Choosing N-representability conditions beyond P, Q and G: 6 electrons in 6 orbitals of SiC at 2.15 Å

SiC, with its nuclei 2.15 Å apart along z. We keep 6 electrons in 6 localized ROHF/cc-pVTZ orbitals of the triplet, and freeze the other 14. Filled in the mean field: 1 = s(Si), 2 = πx(Si–C). Half filled: 3 = σ(Si–C), 4 = py(C). Empty: 5 = py(Si), 6 = πx*(Si–C).

H = Σ h_pq E_pq + ½ Σ (pq|rs)(E_pq E_rs − δ_qr E_ps), where E_pq = a_p†a_q + b_p†b_q, and a and b annihilate up and down electrons. Our bounds are for this finite model, defined by these rounded integrals, with h_pq = h_qp, (pq|rs) = (qp|rs) = (rs|pq) and all others zero. All energies are in millihartree.
h11 = −1989, h22 = −1761, h33 = −1945, h44 = −1897, h55 = −1660, h66 = −1782, h13 = −115, h26 = 123, h45 = 17
(11|11) = 419, (11|22) = 303, (11|33) = 247, (11|44) = 223, (11|55) = 366, (11|66) = 274, (22|22) = 316, (22|33) = 310, (22|44) = 312, (22|55) = 286, (22|66) = 330, (33|33) = 492, (33|44) = 453, (33|55) = 256, (33|66) = 403, (44|44) = 524, (44|55) = 252, (44|66) = 412, (55|55) = 361, (55|66) = 272, (66|66) = 416
(12|12) = 45, (13|13) = 29, (14|14) = 5, (15|15) = 76, (16|16) = 31, (23|23) = 12, (24|24) = 11, (25|25) = 12, (26|26) = 106, (34|34) = 28, (35|35) = 8, (36|36) = 23, (45|45) = 34, (46|46) = 18, (56|56) = 9
(11|13) = −29, (11|26) = 72, (11|45) = 34, (22|13) = 17, (22|26) = −12, (22|45) = −7, (33|13) = 55, (33|26) = −106, (33|45) = −61, (44|13) = 56, (44|26) = −124, (44|45) = −80, (55|13) = −11, (55|26) = 40, (55|45) = 27, (66|13) = 33, (66|26) = −88, (66|45) = −45
(12|16) = 36, (12|23) = 2, (12|36) = −6, (13|26) = −33, (13|45) = −14, (14|15) = 16, (14|34) = 6, (14|35) = −1, (15|34) = 2, (15|35) = −7, (16|23) = −3, (16|36) = −1, (23|36) = −10, (24|25) = 2, (24|46) = −12, (24|56) = 6, (25|46) = 5, (25|56) = 8, (26|45) = 47, (34|35) = −7, (46|56) = −4

How cheaply can we bound the energy E of the lowest triplet to within 2? The variational 2-RDM (two-electron reduced density matrix) lower bound, or bootstrap, is a semidefinite program. Its unknowns are the one- and two-body moments (expectation values), and it minimizes ⟨H⟩ under conditions that the true state meets. The moments that it finds, the minimizer, need not be those of any state. They can be taken real, and averaged over spin rotations and the changes of orbitals' signs that leave H unchanged. For an open shell, averaging over rotations makes the program smaller but the bound weaker. We start with the sum rules ⟨N⟩ = 6, ⟨E_pq N⟩ = 6⟨E_pq⟩ and ⟨S²⟩ = 2, and with ⟨O†O⟩ ≥ 0 for every O that removes two electrons (the P condition), adds two (Q) or moves one (G). At each step we try further conditions, going on to larger ones, up to a limit, if none gains much. We shortlist them by their results, and from that list keep the cheapest that meets the target, or else the cheapest that gains at least half as much as the best.

For orbital 1, say, α1 = a1†a1, β1 = b1†b1, α1′ = 1 − α1, n1 = E11, m1 = 2 − n1, q1 = n1 − 1, S1 is its spin, and z1 and s1 project on zero and single occupation. A configuration lists the number of electrons in each orbital. The upper bound comes from a trial state, here the lowest triplet eigenvector, at −6999.13. Its main configurations, with their weights rounded down, are 211110 47.4%, 211200 32.9%, 201111 15.8%, 201201 1.3%, 201021 0.52%, 021111 0.49%. Numbers are computed in floating point unless they are called proved. Proved bounds are rounded outwards. Unproved energies and gains can be off by 1 in their last digit, as we round them so that they add up. Working uses the printed numbers, an expectation value given without working uses the unrounded moments, and a 0 may be a small number rounded.

Step 1. P, Q and G give −7029.86, which leaves a gap of 30.73. We show a few of the moments, rounded, in units of 10⁻³. We mostly pick ones that differ a lot from the trial state's, or that a test below depends on.
moment | meaning | trial state | minimizer
q2 | excess electrons in πx(Si–C) | −173 | 269
q4 | excess electrons in py(C) | 340 | 85
z1 | s(Si) empty | 11 | 30
m1n6 | holes in s(Si) times electrons in πx*(Si–C) | 28 | 90
S1·S4 | spin correlation of s(Si) and py(C) | −1 | −13
E62 | an electron from πx(Si–C) to πx*(Si–C) | −331 | −231
E62n6 | an electron from πx(Si–C) to πx*(Si–C), times electrons in πx*(Si–C) | 4 | 64
Against the trial state, the minimizer changes the terms of H that move no electrons by −3.4. Among the others, it saves most on moving an electron from πx(Si–C) to πx*(Si–C) (−28.5), then a pair from πx(Si–C) to πx*(Si–C) (−27.1), then a pair from s(Si) to py(Si) (−10.2).

To find the numbered tests, we scan thousands of simple inequalities at the minimizer, and pick a few that it breaks, favouring short ones with a large estimated gain. For contrast, we sometimes add one that it meets.

Erdahl's T1 condition is ⟨O†O + OO†⟩ ≥ 0 for any sum O of products of three annihilators. The three-body terms cancel.
(1) This tests the amplitude for moving an electron from πx(Si–C) to πx*(Si–C) with the T1 operators u = a2b2a6 and v = a2a6b6, writing (u,v) for ⟨u†v + vu†⟩.
(u,u) = ⟨α2β2α6 + α2′β2′α6′⟩ = ⟨1 − α2 − β2 − α6 + α2β2 + α2α6 + β2α6⟩ = 1000 − 635 − 635 − 120 + 335 + 0 + 20 = −35, which is already impossible
(v,v) = ⟨α2α6β6 + α2′α6′β6′⟩ = ⟨1 − α2 − α6 − β6 + α2α6 + α2β6 + α6β6⟩ = 1000 − 635 − 120 − 120 + 0 + 20 + 56 = 201
(u,v) = ⟨b6†b2 − b6†b2α2 − b6†b2α6⟩ = −116 − (−76) − 32 = −72
For O = 3u + v, (O,O) = 9(−35) + 201 + 6(−72) = −546, which is impossible. The trial state gives 229. Mixing in 546/775 ≈ 70% of the trial state would repair it, so alone it can close at most that much of the gap.

(2) W = 3 S1·S4 + 2 S1·S3 vanishes unless s(Si) has an unpaired electron. If only orbital 4 has one too, W ≥ −9/4, and if only 3 has, W ≥ −3/2. If both have, W is 5/4 in the quartet and −5/4 ± ½√7 in the doublets. So, rounding down, W ≥ −(21/8) s1.
⟨(21/8) s1 + 3 S1·S4 + 2 S1·S3⟩ = (21/8)(8) + 3(−13) + 2(−10) = −38, which is impossible. The trial state gives 17.1.

(3) X = α2 + β2 + α6 + β6 − β1′ − 1 takes integer values, so X(X − 1) ≥ 0.
⟨½X(X − 1)⟩ = ⟨1 + 2 β1′ − α2 − β2 − α6 − β6 − β1′α2 − β1′β2 − β1′α6 − β1′β6 + α2β2 + α2α6 + β2α6 + α2β6 + β2β6 + α6β6⟩ = 1000 + 2(34) − 635 − 635 − 120 − 120 − 20 − 21 − 22 − 24 + 335 + 0 + 20 + 20 + 0 + 56 = −98, which is impossible. The trial state gives 5.8.

T2 is like T1, but for products of a creator followed by two annihilators. T2′ extends T2 by letting each of its two squares add its own single annihilators, on any of the same orbitals, to O. Braces limit O to some orbitals. Three sets in braces give the orbitals for each of O's three factors. We can ask that a few orbitals have a positive reduced density matrix, with only the electron numbers and spins that the other orbitals can complete. Its higher moments are new unknowns, shared with any other condition on those orbitals. A triangle inequality says that the probabilities of an occupation pattern on three spin orbitals and of its opposite have a nonnegative sum.
A condition's cost is its number of Lagrange multipliers: one for an equation or inequality, and r(r + 1)/2 for each spin block with r rows, which makes 2034 for P, Q and G. Its least eigenvalue is that of its matrix at the current minimizer, in the moments' units, with a row for each distinct product of operators. Its gain is the rise in the bound when we add it and solve again. A density matrix has a row for each allowed state. Higher moments are chosen to make the least eigenvalue as large as possible, even where kept conditions share them.
To search for good orbitals for a type of condition, we estimate the gains of many choices, solve with up to three of the most promising, and list the best. Other candidates may just take the orbitals of a numbered test. In all we solve with 18 conditions, and list 11.
condition | cost | least eigenvalue | gain
(3) alone | 1 | – | 1.33
(1) alone | 1 | – | 0.63
density matrix of {2,6} | 15 | −13 | 0.93
T2 on {1,3} | 39 | −9.4 | 0.21
density matrix of {1,3,5} | 103 | −2.0 | 2.67
density matrix of {1,2,6} | 103 | −4.0 | 2.57
density matrix of {1,3,4} | 103 | −1.9 | 0.95
(2) for every choice of orbitals | 120 | – | 0.17
T1 on {3,5}{4,5}{1,3,4} | 130 | −53 | 4.39
T2′ on {2,6}†{4,5}{4,5} | 139 | −40 | 1.33
all triangle inequalities | 440 | −33 | 2.34
We keep the density matrix of {1,3,5}, and the gap falls to 28.06.

Step 2.
moment | meaning | trial state | minimizer
q2 | excess electrons in πx(Si–C) | −173 | 269
q4n5 | excess electrons in py(C) times electrons in py(Si) | −12 | −162
S3·S4 | spin correlation of σ(Si–C) and py(C) | 123 | 200
S4·S5 | spin correlation of py(C) and py(Si) | −418 | −200
E62 | an electron from πx(Si–C) to πx*(Si–C) | −331 | −237

(4) Let T = S4 + S5, the spin of py(C) and py(Si), and R = S − T. They must couple to spin 1, so T·S = ½(S² + T² − R²) is 0 if T² = 0, and otherwise has these ranges: T² = ¾, −½ to 1; T² = 2, −1 to 2. So 4 T² − 3 T·S ≥ 0.
⟨T²⟩ = ⟨¾ s4 + ¾ s5 + 2 S4·S5⟩ = ¾(798) + ¾(383) + 2(−200) ≈ 486
⟨T·R⟩ = ⟨S1·S4 + S2·S4 + S3·S4 + S4·S6 + S1·S5 + S2·S5 + S3·S5 + S5·S6⟩ = −8 + 14 + 200 + 28 + 1 + 5 + (−94) + (−40) = 106
With T·S = T² + T·R, ⟨4 T² − 3 T·S⟩ = ⟨T² − 3 T·R⟩ = 486 − 3(106) = 168, so it holds. The trial state gives 324.

(5) This tests the amplitude for moving an electron from py(C) to py(Si) with the T2 operators u = a3†a4a5, v = b3†b4a5 and w = b3†a5b5.
(u,u) = ⟨α3′α4α5 + α3α4′α5′⟩ = ⟨α3 − α3α4 − α3α5 + α4α5⟩ = 520 − 346 − 77 + 0 = 97
(v,v) = ⟨β3′β4α5 + β3β4′α5′⟩ = ⟨β3 − β3β4 − β3α5 + β4α5⟩ = 520 − 346 − 139 + 133 = 168
(w,w) = ⟨β3′α5β5 + β3α5′β5′⟩ = ⟨β3 − β3α5 − β3β5 + α5β5⟩ = 520 − 139 − 77 + 23 = 327
(u,v) = ⟨a3†b4†b3a4⟩ = −133
(u,w) = ⟨−a3†b5†b3a4⟩ = 1
(v,w) = ⟨b5†b4β3 − b5†b4α5⟩ = 127 − (−20) = 147
For O = 3u + 3v − w, (O,O) = 9(97) + 9(168) + 327 + 18(−133) − 6(1) − 6(147) = −570, which is impossible. The trial state gives 437.

(6) X = α4 + β4 + α5 + β5 − β1′ − 1 takes integer values, so X(X − 1) ≥ 0.
⟨½X(X − 1)⟩ = ⟨1 + 2 β1′ − α4 − β4 − α5 − β5 − β1′α4 − β1′β4 − β1′α5 − β1′β5 + α4β4 + α4α5 + β4α5 + α4β5 + β4β5 + α5β5⟩ = 1000 + 2(30) − 538 − 538 − 215 − 215 − 10 − 15 − 27 − 26 + 138 + 0 + 133 + 133 + 0 + 23 = −97, which is impossible. The trial state gives 2.2.

We solve with 36 conditions, and list 12. From a long list like this one we also drop some at random, but never the best of all.
condition | cost | least eigenvalue | gain
(6) alone | 1 | – | 1.10
T2 on {3}†{5}{4,5} | 7 | −31 | 0.29
(4) for every choice of orbitals | 15 | – | 0.00
T2 on {2,3} | 39 | −12 | 0.06
(6) for every choice of orbitals | 60 | – | 1.11
(5) for every choice of orbitals | 120 | – | 0.28
T1 on {3,5}{4,5}{1,3,4} | 130 | −65 | 2.56
T2′ on {2,6}†{4,5}{4,5} | 139 | −33 | 0.79
density matrices of {1,2,6}, {2,3,6}, {3,4,5} and {4,5,6} | 412 | −4.6 | 6.06
T1 on {1,2,4}{2,5,6}{4,5,6} | 583 | −65 | 3.97
density matrix of {2,4,5,6} | 813 | −1.8 | 11.70
T1 on {2,3,4,5,6} | 875 | −65 | 4.43
We keep the density matrices of {1,2,6}, {2,3,6}, {3,4,5} and {4,5,6}, and the gap falls to 22.00.

Step 3.
moment | meaning | trial state | minimizer
q2 | excess electrons in πx(Si–C) | −173 | 220
s2 | πx(Si–C) singly occupied | 813 | 526
z1 | s(Si) empty | 11 | 24
S2·S5 | spin correlation of πx(Si–C) and py(Si) | −88 | 29
E62² | a pair from πx(Si–C) to πx*(Si–C) | 0 | −249

(7) This tests the amplitude for moving an electron from πx(Si–C) to πx*(Si–C) with the T1 operators u = a1a2b5, v = a1b2a5, w = a1a5b6 and x = a1b5a6.
(u,u) = ⟨α1α2β5 + α1′α2′β5′⟩ = ⟨α1′ − α1′α2 − α1′β5 + α2β5⟩ = 30 − 16 − 25 + 92 = 81
(v,v) = ⟨α1β2α5 + α1′β2′α5′⟩ = ⟨α1′ − α1′β2 − α1′α5 + β2α5⟩ = 30 − 14 − 23 + 92 = 85
(w,w) = ⟨α1α5β6 + α1′α5′β6′⟩ = ⟨α1′ − α1′α5 − α1′β6 + α5β6⟩ = 30 − 23 − 19 + 60 = 48
(x,x) = ⟨α1β5α6 + α1′β5′α6′⟩ = ⟨α1′ − α1′β5 − α1′α6 + β5α6⟩ = 30 − 25 − 19 + 60 = 46
(u,v) = ⟨−a2†b5†b2a5⟩ = 20
(u,w) = ⟨a5†b6†b5a2⟩ = −28
(u,x) = ⟨a6†a2α1′ − a6†a2β5⟩ = 6 − (−51) = 57
(v,w) = ⟨b6†b2α1′ − b6†b2α5⟩ = 9 − (−51) = 60
(v,x) = ⟨a6†b5†b2a5⟩ = −28
(w,x) = ⟨−a5†b6†b5a6⟩ = −29
For O = u − v + w − x, (O,O) = 81 + 85 + 48 + 46 − 2(20) + 2(−28) − 2(57) − 2(60) + 2(−28) − 2(−29) = −68, which is impossible. The trial state gives 62. So alone it can close at most 68/130 ≈ 52% of the gap.

(8) This tests the amplitude for moving an electron from s(Si) to σ(Si–C) with the T2 operators u = b1†a1a2, v = b1†a1a6, w = b1†a2a3 and x = b3†a1a2.
(u,u) = ⟨α1β1′α2 + α1′β1α2′⟩ = ⟨α1′ − α1′β1′ − α1′α2 + β1′α2⟩ = 3
(v,v) = ⟨α1β1′α6 + α1′β1α6′⟩ = ⟨α1′ − α1′β1′ − α1′α6 + β1′α6⟩ = 6
(w,w) = ⟨β1′α2α3 + β1α2′α3′⟩ = ⟨1 − β1′ − α2 − α3 + β1′α2 + β1′α3 + α2α3⟩ = 224
(x,x) = ⟨α1α2β3′ + α1′α2′β3⟩ = ⟨α2 − α1′α2 + α1′β3 − α2β3⟩ = 332
(u,v) = ⟨−a6†a2α1′ + a6†a2β1′⟩ = 3
(u,w) = ⟨a3†a1 − a3†a1β1′ − a3†a1α2⟩ = 21
(u,x) = ⟨b3†b1α1′ − b3†b1α2⟩ = −43
(v,w) = ⟨a1†a6†a3a2⟩ = 20
(v,x) = ⟨−a6†b3†b1a2⟩ = −47
(w,x) = ⟨a3†b3†b1a1⟩ = −1
For O = 6u + 5v − w + x, (O,O) = 36(3) + 25(6) + 224 + 332 + 60(3) − 12(21) + 12(−43) − 10(20) + 10(−47) − 2(−1) = −442, which is impossible. The trial state gives 547. So alone it can close at most 442/989 ≈ 45% of the gap.

Three-positivity is ⟨O†O⟩ ≥ 0 for every O with terms of degree one and three, with the three-body moments as new unknowns.
We solve with 15 conditions, and list 10.
condition | cost | least eigenvalue | gain
(7) alone | 1 | – | 0.50
(8) alone | 1 | – | 0.39
density matrix of {2,4,5} | 103 | −3.2 | 0.76
T2 on {1,3}†{1,3}{2,6} | 172 | −14 | 0.88
density matrices of {1,2,3}, {1,3,4} and {2,4,5} | 309 | −3.2 | 1.34
T2′ on {4,5}†{2,6}{4,5} | 336 | −47 | 1.09
all triangle inequalities | 440 | 0.03 | 0.00
T1 on {4,5}{2,4,6}{1,2,5,6} | 480 | −65 | 3.26
density matrix of {2,4,5,6} | 813 | −1.7 | 9.12
three-positivity on {2,4,5} | 1094 | −18 | 0.50
We keep the density matrix of {2,4,5,6}, and the gap falls to 12.88.

Step 4.
moment | meaning | trial state | minimizer
q2 | excess electrons in πx(Si–C) | −173 | 277
z1 | s(Si) empty | 11 | 21
S4·S5 | spin correlation of py(C) and py(Si) | −418 | −201
E62² | a pair from πx(Si–C) to πx*(Si–C) | 0 | −246
E62E13 | electrons from πx(Si–C) to πx*(Si–C) and from σ(Si–C) to s(Si) | −21 | −87
Against the trial state, the minimizer changes the terms of H that move no electrons by −14.7. Among the others, it saves most on moving a pair from πx(Si–C) to πx*(Si–C) (−26.1), then an electron from πx(Si–C) to πx*(Si–C) (−16.4), then a pair from s(Si) to py(Si) (−8.8).

(9) This tests the amplitude for moving two electrons from πx(Si–C) and σ(Si–C) to s(Si) and πx*(Si–C) with the T2 operators u = b1†a1b3, v = a2†a1a6, w = a5†a1a4 and x = a6†a1a2.
(u,u) = ⟨α1β1′β3 + α1′β1β3′⟩ = ⟨α1′ − α1′β1′ − α1′β3 + β1′β3⟩ = 26 − 21 − 20 + 20 = 5
(v,v) = ⟨α1α2′α6 + α1′α2α6′⟩ = ⟨α6 + α1′α2 − α1′α6 − α2α6⟩ = 118 + 17 − 10 − 11 = 114
(w,w) = ⟨α1α4α5′ + α1′α4′α5⟩ = ⟨α4 − α1′α4 + α1′α5 − α4α5⟩ = 535 − 6 + 19 − 15 = 533
(x,x) = ⟨α1α2α6′ + α1′α2′α6⟩ = ⟨α2 − α1′α2 + α1′α6 − α2α6⟩ = 639 − 17 + 10 − 11 = 621
(u,v) = ⟨a6†b1†b3a2⟩ = −26
(u,w) = ⟨a5†b3†b1a4⟩ = 54
(u,x) = ⟨a6†b3†b1a2⟩ = 39
(v,w) = ⟨−a5†a6†a4a2⟩ = −71
(v,x) = 0
(w,x) = ⟨−a4†a6†a5a2⟩ = 1
For O = 16u + 3v − w − x, (O,O) = 256(5) + 9(114) + 533 + 621 + 96(−26) − 32(54) − 32(39) − 6(−71) − 6(0) + 2(1) = −1584, which is impossible. The trial state gives 1432. So alone it can close at most 1584/3016 ≈ 53% of the gap.

We solve with 21 conditions, and list 11.
condition | cost | least eigenvalue | gain
(9) alone | 1 | – | 0.37
(9) with any coefficients | 10 | −6.2 | 0.38
density matrix of {1,4,5} | 103 | −0.29 | 0.30
T1 on {1,3}{4,5}{2,4,5,6} | 355 | −11 | 0.67
density matrices of {1,2,3}, {1,3,4}, {1,3,6} and {1,4,5} | 412 | −0.48 | 0.79
T2 on {1,3,6} | 423 | −3.5 | 0.10
three-positivity on {1,2,3} | 1094 | −3.7 | 0.24
density matrices of {1,2,3,6} and {1,3,4,5} | 1626 | −0.48 | 4.58
T2 on {1,2,3,6} | 2380 | −14 | 1.20
all of T1 | 2695 | −13 | 0.95
T2 on {1,2,3,5,6}†{1,3}{2,3,4,6} | 3480 | −13 | 1.49
We keep the density matrices of {1,2,3,6} and {1,3,4,5}, and the gap falls to 8.30.

Step 5. The unit is now 10⁻⁴.
moment | meaning | trial state | minimizer
q2 | excess electrons in πx(Si–C) | −1728 | 2649
s2 | πx(Si–C) singly occupied | 8131 | 5025
S4·S5 | spin correlation of py(C) and py(Si) | −4177 | −2099
E62 | an electron from πx(Si–C) to πx*(Si–C) | −3311 | −2440
E62² | a pair from πx(Si–C) to πx*(Si–C) | 0 | −2415

We solve with 11 conditions, and list 8.
condition | cost | least eigenvalue | gain
density matrices of {1,2,4}, {1,2,5}, {1,4,6} and {1,5,6} | 412 | 1.3 | 0.10
density matrix of {1,2,3,5} | 813 | 0.04 | 0.36
T2 on {1,2,3,4} | 2380 | 49 | 0.00
all of T1 | 2695 | −19 | 0.07
T2′ on {1,2,3,4,5,6}†{1,6}{1,2,3,5,6} | 6789 | −2.6 | 0.02
T2 on {1,3,4,5,6} | 9150 | −4.8 | 0.00
T2′ on {1,2,3,4,6}†{1,3,4,5,6}{1,2,3,4,5,6} | 20428 | −87 | 1.44
all of T2 | 27531 | −31 | 0.15
The last addition has cut the gain of all of T1 from 0.95 to 0.07. We keep T2′ on {1,2,3,4,6}†{1,3,4,5,6}{1,2,3,4,5,6}, and the gap falls to 6.86.

We stop here, as the conditions have grown too costly.

These five additions cost 23382, and fall short of the target. Leaving out each addition in turn would lose 0.00, 0.00, 5.08, 0.94 and 1.44. For comparison, P, Q and G would leave 20.55 with all of T1 at a cost of 2695, or 10.57 with all of T2′ at a cost of 30201.

For the member of the multiplet with Sz = S, which S₊ annihilates, instead of the average over rotations, P, Q and G alone would cost 5772 and leave an energy gap of 12.59.

For the conditions that we kept, the Lagrange multipliers write H as a constant plus terms with nonnegative expectation values (a sum-of-squares certificate, too long to print). Rounding them and the trial state, checking in exact arithmetic and rounding the result outwards proves −7005.99 ≤ E ≤ −6999.12.
Evaluating the certificate in the trial state shows where the remaining gap is, rounded so as to add up: 0.36 in P, 0.23 in Q, 2.69 in G, 0.06 in the density matrix of {1,3,5}, 0.22 in the density matrices of {1,2,6}, {2,3,6}, {3,4,5} and {4,5,6}, 1.43 in the density matrix of {2,4,5,6}, 0.73 in the density matrices of {1,2,3,6} and {1,3,4,5} and 1.14 in T2′ on {1,2,3,4,6}†{1,3,4,5,6}{1,2,3,4,5,6}.